Barta's bound for the XY model on a square bipyramid

For 6 spins 1/2, H = Σ (−SᵢˣSⱼˣ − SᵢʸSⱼʸ) over 12 bonds: 1–2, 1–4, 1–5, 1–6, 2–3, 2–5, 2–6, 3–4, 3–5, 3–6, 4–5, 4–6. Bound the lowest energy E with total Sᶻ = 0, and the step from E to the lowest energy with Sᶻ = 1.

Bounds are rounded outwards (lower ones down, upper ones up) unless marked “about”, and the stars' minima are rounded down. Errors and the step's range come from the printed bounds.

Every exchange element is −1/2, though the graph has odd loops, so E ≥ min Hψ/ψ for any ψ > 0 on the 20 configurations with 3 spins down. If a counts antiparallel bonds, ψ = 1 has Hψ/ψ = −0.5a. As a is at most 8 and averages 12×2×3×3/(6×5) = 36/5, −4 ≤ E ≤ −3.600.

Take ψ = tᵃ with t = 1.1. Exchanging an antiparallel bond's spins adds −½t^(the change in a) to the diagonal energy. The worst configuration at each a:
a | configurations | down spins of the worst | Hψ/ψ
8 | 12 | {1,2,3} | −½(4 + 4t⁻²) ≥ −3.653
6 | 8 | {1,2,5} | −½(6t²) ≥ −3.630
So E ≥ −3.653. Raising t worsens the row a = 6, and lowering it a = 8. Numerically, those values of a hold 31% and 69% of the true state's weight.

For comparison, a star of d bonds with Sᶻ = m has its lowest level at −Δ/4 − ½√((d+1)²/4 + (Δ² − 1)m²) if |m| ≤ (d − 1)/2, where Δ = 0 is the zz coupling. Its polarized states, at Δd/4, lie higher. H is half the sum of the stars of 4 bonds around every site, with the minima −½√(2.5² − 1×0.5²), so E ≥ ½(−6×1.225) = −3.675.

The eigenvector certifies −3.64576 ≤ E ≤ −3.64575. Barta's and Rayleigh's bounds, each optimized, with parameters counted after symmetry and errors relative to that upper end:
  tᵃ (1 parameter): −3.64576 (<0.001%) and −3.64575 (<0.001%)
  + pairs at distance 2 (1 parameter): −3.64576 (<0.001%) and −3.64575 (<0.001%)
Rayleigh's best t is about 1.102, and at its unrounded value Barta's bound is about −3.64576.

With 2 spins down, such functions give [−3.23607, −3.23606]. So by them alone the step lies between −3.23607 + 3.64575 = 0.40968 and −3.23606 + 3.64576 = 0.4097. That sector's eigenvector certifies [−3.23607, −3.23606], and the two eigenvectors put the difference in [0.40968, 0.4097].